Chiral XY chain in the potential (1 − cos x) + 0.8(1 − cos 3x)

An infinite classical chain has planar spins at angles xᵢ, and H = Σ [W(xᵢ₊₁ − xᵢ) + V(xᵢ)], with W(d) = 1 − cos(d − a) and V(x) = (1 − cos x) + 0.8(1 − cos 3x). Bound the least energy per site, E₀, over all configurations and mean twists, for a = 40°, 65°, 80°, 125°, 135° and 165°.

Bounds are rounded outwards (lower ones down, upper ones up). Gaps come from the printed bounds.

Give the link from x to y the energy W(y − x) + (V(x) + V(y))/2 + u(y) − u(x). For any bounded u the last two terms telescope, so the cheapest link bounds E₀ from below. The symmetry (x, y) → (−y, −x) allows an odd u, so take u = Σ bₘ sin mx, with m = 1 to n. A linear program chooses the bₘ, and interval arithmetic on a refined grid, with a bound on the curvature between its points, proves each minimum. By periodicity only |y − x − a| ≤ π matters.

For a = 40°, the trial state, from a search of periodic ones, has every x = 0°. It gives E₀ ≤ 0.23396, while states with mean steps of 60° and 51.4° lie 393% and 406% higher (such comparisons use unrounded energies, and omit rivals with periods over 7 sites, which can lie closer or slightly lower). With u = 0 a cheapest link runs from about −6° to 6°, and changes sin x by 0.21, which a chain cannot do on average. Percentages are relative to the upper bound.

n | bₘ | lower bound | gap
0 | – | 0.1613 | 31%
1 | 0.66 | 0.23390 | 0.026%

For a = 65°, the trial state has every x = 0°. It gives E₀ ≤ 0.57739, while states with mean steps of 60° and 51.4° lie 94% and 108% higher. With u = 0 a cheapest link runs from about −10° to 10°, and changes sin x by 0.35.

n | bₘ | lower bound | gap
0 | – | 0.415 | 28%
1 | 0.78 | 0.57416 | 0.56%
2 | 0.8167, 0.0382 | 0.57730 | 0.016%

For a = 80°, the trial state has every x = 0°. It gives E₀ ≤ 0.82636, while states with mean steps of 60° and 72° lie 40% and 48% higher. With u = 0 a cheapest link runs from about −12° to 12°, and changes sin x by 0.42.

n | bₘ | lower bound | gap
0 | – | 0.615 | 26%
1 | 0.548 | 0.7840 | 5.1%
2 | 0.667, 0.152 | 0.82630 | 0.0073%

For a = 125°, the trial state takes x = 0°, 114.9°, 245.1° and repeats 360° further on, a mean step of 120°. It gives E₀ ≤ 0.97797, while states with mean steps of 102.9° and 90° lie 7.9% and 14% higher. With u = 0 a cheapest link runs from about −115° to 2°, and changes sin x by 0.94.

n | bₘ | lower bound | gap
0 | – | 0.737 | 25%
1 | 0.262 | 0.97353 | 0.45%
2 | 0.22, −0.05 | 0.97703 | 0.096%

For a = 135°, the trial state takes x = 0°, 114.8°, 245.2° and repeats 360° further on, a mean step of 120°. It gives E₀ ≤ 1.00803, while states with mean steps of 102.9° and 144° lie 9.7% and 13% higher. With u = 0 a cheapest link runs from about −117° to 4°, and changes sin x by 0.96.

n | bₘ | lower bound | gap
0 | – | 0.771 | 24%
1 | 0.2425 | 0.9936 | 1.4%
2 | 0.192, −0.064 | 0.9977 | 1.0%
3 | 0.2166, −0.0608, 0.0775 | 1.00797 | 0.0060%

For a = 165°, the trial state takes x = 10°, 235.6° and repeats 360° further on, a mean step of 180°. It gives E₀ ≤ 1.17842, while states with mean steps of 154.3° and 144° lie 2.5% and 3.9% higher. With u = 0 a cheapest link runs from about −122° to 8°, and changes sin x by 0.99. A step is skipped if the linear program's unrounded optimum gains under 0.1% on the step before.

n | bₘ | lower bound | gap
0 | – | 0.987 | 16%
1 | 0.184 | 1.1626 | 1.3%
2 | 0.133, −0.087 | 1.17266 | 0.49%
3 | – | gains under 0.1% | –
5 | not listed | 1.17839 | 0.0025%

The lower bounds took 3 s.